Two-electron density-matrix bounds for selenophene (C₄H₄Se), (12e, 12o)

The model geometry is planar C2v, with these bond lengths in Å: C1–C2 1.42; C1–C4, C2–C3 1.36; C3–Se, C4–Se 1.85; C1–H1, C2–H2 1.08; C3–H3, C4–H4 1.08. Angles: C4–C1–C2 115°, H1–C1–C2 123°, H4–C4–C1 127°. H is the Coulomb Hamiltonian of 12 electrons in the 12 natural orbitals of a ¹A₁ CASSCF/cc-pVDZ solution, with 25 inner orbitals (13 a₁, 1 a₂, 4 b₁, 7 b₂) kept full. This finite model is defined by its integrals in double precision, and its lower bounds say nothing about the continuum.

Orbitals (C2v labels; main atomic weights):
1 (a₁): σ(C2–C3, C1–C4); C1/C2 2p 38%, C3/C4 2p 24%, C3/C4 2s 21%
2 (b₂): σ(C2–C3, C1–C4); C1/C2 2p 34%, C3/C4 2p 32%, C3/C4 2s 20%
3 (a₁): σ(C–Se); Se 4p 46%, C3/C4 2p 39%
4 (b₂): σ(C–Se); Se 4p 44%, C3/C4 2p 42%
5 (b₁): π(C–C); C1/C2 2p 71%, C3/C4 2p 29%
6 (a₂): π(C2–C3, C1–C4); C3/C4 2p 70%, C1/C2 2p 29%
7 (b₁): π*(C–C, C–Se); C3/C4 2p 63%, C1/C2 2p 27%
8 (a₂): π*(C–C); C1/C2 2p 69%, C3/C4 2p 30%
9 (b₂): σ*(C–Se); Se 4p 50%, C3/C4 2p 25%
10 (a₁): σ*(C–Se); Se 4p 32%, C3/C4 2p 30%, C3/C4 2s 17%
11 (a₁): σ*(C2–C3, C1–C4); C3/C4 2p 30%, C1/C2 2p 27%, C1/C2 2s 21%
12 (b₂): σ*(C2–C3, C1–C4); C3/C4 2p 32%, C1/C2 2p 27%, C1/C2 2s 22%

The determinant Φ with occupations |222222000000⟩ lies at −2553.5873 hartree. E is H's lowest singlet eigenvalue, in millihartree (mEh) from there, and −E will be called the correlation energy. How closely does each positivity condition bound E, and what does it forbid?

Energy bounds are rounded outwards (lower ones down, upper ones up). The gaps and percentages that follow come from the printed numbers, and are rounded down where marked ≥.

⟨H⟩ is linear in the one- and two-electron density matrices (the moments), so its minimum under conditions that every state obeys is a lower bound, here certified in interval arithmetic. The minimizing moments are called the optimum. With annihilators a, occupations n = a†a and their total N, ⟨B†B⟩ ≥ 0 for any linear combination B of monomials aa (D), a†a† (Q) or a†a (G). For aaa (T1) or a†aa (T2), the three-electron terms cancel in ⟨B†B + BB†⟩ ≥ 0. The moments are spin-invariant, and obey the sum rules ⟨X(N − 12)⟩ = ⟨XS_z⟩ = 0 for X = 1 or a†a. So the 12 electrons form 21 singlet and 45 triplet pairs, as do the 12 holes. The 1,446 distinct moments fill blocks of these sizes.
operators | A₁ | A₂ | B₁ | B₂
D, Q, spin 0 | 26 | 16 | 16 | 20
D, Q, spin 1 | 14 | 16 | 16 | 20
G, spin 0 | 40 | 32 | 32 | 40
G, spin 1 | 40 | 32 | 32 | 40
T1, spin 1/2 | 148 | 138 | 138 | 148
T1, spin 3/2 | 52 | 58 | 58 | 52
T2, spin 1/2 | 448 | 416 | 416 | 448
T2, spin 3/2 | 200 | 196 | 196 | 200

H couples Φ by V = 118 mEh to a function with occupations |222211110000⟩ that lies Δ = 967 above it, so those two alone reach about Δ/2 − √(V² + Δ²/4) = −14. Full CI (57,008 ¹A₁ functions) gives a state Ψ with the leading weights |222222000000⟩ 0.896, |222211110000⟩ 0.019, |222220200000⟩ 0.015, |221122001100⟩ 0.0063, |222202020000⟩ 0.0046, |222121100100⟩ 0.0043 and occupations 1.984, 1.981, 1.975, 1.970, 1.953, 1.919, 0.079, 0.048, 0.029, 0.026, 0.020, 0.017. Ψ proves E ≤ −152.463 and is numerically exact, so a lower bound's gap to that is its own slack. Among cheaper upper bounds, CISD (193 functions) gives −140.0, CISDT (1,523 functions) gives −140.9 and CISDTQ (7,174 functions) gives −151.96.

In the ladder, Pauli caps each spin orbital at one electron. An eigenvalue is the least value of a condition's mean square over B with coefficients of norm 1, and the last column has those below −10⁻⁵ of the next two conditions, at each optimum.
conditions | E ≥ | gap | gap over −E | seconds | eigenvalues
D | −11207 | 11054.537 | 7251% | 2.1 | Q −5.0, G −30
D+Pauli | −8205 | 8052.537 | 5282% | 2.3 | Q −1.0, G −9.7
DQ | −3959 | 3806.537 | 2497% | 1.7 | G −5.0, T1 −0.50
DG | −180.3 | 27.837 | 18% | 1.3 | Q −0.038, T1 −0.037
DQG | −175.3 | 22.837 | 15% | 1.8 | T1 −0.0088, T2 −0.018
DQG+T1 | −161.57 | 9.107 | 6.0% | 4.6 | T2 −0.0070
DQG+T2 | −153.377 | 0.914 | 0.60% | 43 | –
DQG+T1+T2 | −153.377 | 0.914 | 0.60% | 51 | –

D alone lets orbital 2 [σ(C2–C3, C1–C4)] hold 5.67 electrons, and Pauli closes 27% of the D gap.

The D+Pauli optimum violates Q, for example on orbital 2 [σ(C2–C3, C1–C4)]. For B = a†₂↑a†₂↓, B†B = (1−n₂↑)(1−n₂↓) = 1 − n₂↑ − n₂↓ + n₂↑n₂↓ has the mean 0.002 in Ψ, but −0.982 in that optimum. In all, Q closes 53% of the D+Pauli gap. Imposing this inequality alone gives E ≥ −8166, or 0.9% of the gain from Q.

The DQ optimum violates G, for example on orbitals 4 [σ(C–Se)], 9 [σ*(C–Se)] and 11 [σ*(C2–C3, C1–C4)]. Take B₁ = a†₉↑a₁₁↓ and B₂ = a†₄↑a₁₁↓.
rounded mean of | Ψ | DQ
B₁†B₁ = (1−n₉↑)n₁₁↓ = n₁₁↓ − n₉↑n₁₁↓ | 0.009 | −0.280
B₂†B₂ = (1−n₄↑)n₁₁↓ = n₁₁↓ − n₄↑n₁₁↓ | 0.001 | −0.281
B₁†B₂ = −n₁₁↓a†₄↑a₉↑ | 0.000 | −0.778
The last column's −0.281 for B₂ is already impossible, and the cross term makes it worse. For B = B₁ + B₂, ⟨B†B⟩ = −0.280 − 0.281 − 2×0.778 = −2.117, against 0.010 in Ψ. In all, G closes 99.4% of the DQ gap. Imposing this 2×2 block alone gains next to nothing. All of G on these 3 orbitals gains next to nothing.

The DG optimum violates Q, for example on orbitals 3 [σ(C–Se)] and 10 [σ*(C–Se)]. Take B₁ = a†₁₀↑a†₁₀↓ and B₂ = a†₃↑a†₃↓.
rounded mean of | Ψ | DG
B₁†B₁ = (1−n₁₀↑)(1−n₁₀↓) = 1 − n₁₀↑ − n₁₀↓ + n₁₀↑n₁₀↓ | 0.979 | 0.980
B₂†B₂ = (1−n₃↑)(1−n₃↓) = 1 − n₃↑ − n₃↓ + n₃↑n₃↓ | 0.004 | 0.002
B₁†B₂ = a₁₀↓a₁₀↑a†₃↑a†₃↓ = a†₃↑a†₃↓a₁₀↓a₁₀↑ | −0.045 | −0.076
In the last column the cross term's size exceeds the Cauchy–Schwarz limit √(0.980×0.002) = 0.044. For B = B₁ + 9B₂, ⟨B†B⟩ = 0.980 + 81×0.002 − 18×0.076 = −0.226, against 0.493 in Ψ. In all, Q closes 18% of the DG gap. Imposing this 2×2 block alone gains next to nothing. All of Q on these 2 orbitals gains next to nothing.

The DQG optimum violates T1, for example on orbitals 5 [π(C–C)], 6 [π(C2–C3, C1–C4)] and 8 [π*(C–C)]. Take B₁ = a₈↑a₆↓a₆↑ and B₂ = a₈↑a₅↓a₅↑ (braces are anticommutators).
rounded mean of | Ψ | DQG
{B₁†, B₁} = n₆↑n₆↓n₈↑ + (1−n₆↑)(1−n₆↓)(1−n₈↑) = 1 − n₆↑ − n₆↓ − n₈↑ + n₆↑n₆↓ + n₆↑n₈↑ + n₆↓n₈↑ | 0.023 | 0.026
{B₂†, B₂} = n₅↑n₅↓n₈↑ + (1−n₅↑)(1−n₅↓)(1−n₈↑) | 0.010 | 0.003
{B₁†, B₂} = [n₈↑ + (1−n₈↑)]a†₆↑a†₆↓a₅↓a₅↑ = a†₆↑a†₆↓a₅↓a₅↑ | 0.011 | 0.014
In the last column the cross term's size exceeds the Cauchy–Schwarz limit √(0.026×0.003) = 0.009. For B = B₁ − 2B₂, ⟨B†B + BB†⟩ = 0.026 + 4×0.003 − 4×0.014 = −0.018, against 0.019 in Ψ. In all, T1 closes 60% of the DQG gap. Imposing this 2×2 block alone gains next to nothing. All of T1 on these 3 orbitals gives E ≥ −175.1, or 1.5% of the gain from T1.

The DQG optimum violates T2, for example on orbitals 5 [π(C–C)], 6 [π(C2–C3, C1–C4)] and 8 [π*(C–C)]. Take B₁ = a†₅↓a₈↑a₆↑ and B₂ = a†₆↓a₈↑a₅↑.
rounded mean of | Ψ | DQG
{B₁†, B₁} = (1−n₅↓)n₆↑n₈↑ + n₅↓(1−n₆↑)(1−n₈↑) = n₅↓ − n₅↓n₆↑ − n₅↓n₈↑ + n₆↑n₈↑ | 0.0283 | 0.0383
{B₂†, B₂} = n₅↑(1−n₆↓)n₈↑ + (1−n₅↑)n₆↓(1−n₈↑) | 0.0104 | 0.0016
{B₁†, B₂} = −[n₈↑ + (1−n₈↑)]a†₆↑a†₆↓a₅↓a₅↑ = −a†₆↑a†₆↓a₅↓a₅↑ | −0.0113 | −0.0142
In the last column the cross term's size exceeds the Cauchy–Schwarz limit √(0.0383×0.0016) = 0.0078. For B = B₁ + 2B₂, ⟨B†B + BB†⟩ = 0.0383 + 4×0.0016 − 4×0.0142 = −0.0121, against 0.0247 in Ψ. In all, T2 closes 96% of the DQG gap. Imposing this 2×2 block alone gains next to nothing. All of T2 on these 3 orbitals gains next to nothing.

T2 closes 90% of the DQG+T1 gap. Its eigenvalue −0.0070 at that optimum belongs to B = 0.57 a†₇↑a₈↑a₆↑ + 0.33 a†₇↓a₈↓a₆↑ + 0.24 a†₇↓a₈↑a₆↓ + 0.20 a†₅↓a₆↓a₆↑ − 0.18 n₇↑a₅↑ + …

The optima's moments, here and above, are uncertified. In this selection, n with no arrow counts both spins, and S is an orbital's spin.
rounded mean of | Ψ | DQG+T1+T2 | DQG+T1 | DQG | DQ
n₁ | 1.984 | 1.984 | 1.983 | 1.981 | 1.000
n₂ | 1.981 | 1.981 | 1.979 | 1.977 | 1.000
n₃ | 1.975 | 1.974 | 1.969 | 1.968 | 1.000
n₄ | 1.970 | 1.969 | 1.967 | 1.964 | 1.000
n₅ | 1.953 | 1.952 | 1.950 | 1.942 | 1.000
n₆ | 1.919 | 1.918 | 1.913 | 1.903 | 1.000
n₇ | 0.079 | 0.080 | 0.087 | 0.096 | 1.000
n₈ | 0.048 | 0.049 | 0.052 | 0.058 | 1.000
n₉ | 0.029 | 0.029 | 0.035 | 0.037 | 1.000
n₁₀ | 0.026 | 0.026 | 0.029 | 0.031 | 1.000
n₁₁ | 0.020 | 0.020 | 0.021 | 0.023 | 1.000
n₁₂ | 0.017 | 0.017 | 0.017 | 0.019 | 1.000
a†₇↑a†₇↓a₆↓a₆↑ | −0.123 | −0.123 | −0.129 | −0.144 | 0.000
a†₈↑a†₈↓a₅↓a₅↑ | −0.070 | −0.071 | −0.083 | −0.116 | 0.000
a†₉↑a†₉↓a₄↓a₄↑ | −0.067 | −0.068 | −0.078 | −0.099 | 0.000
S₇·S₈ | −0.012 | −0.013 | −0.009 | −0.005 | 0.011
S₆·S₈ | −0.010 | −0.010 | −0.012 | −0.017 | 0.000

So −153.377 ≤ E ≤ −152.463. CISD provably holds at least 140.0/175.3 ≥ 79.8% of the correlation energy by DQG, and 140.0/153.377 ≥ 91.2% by DQG+T1+T2.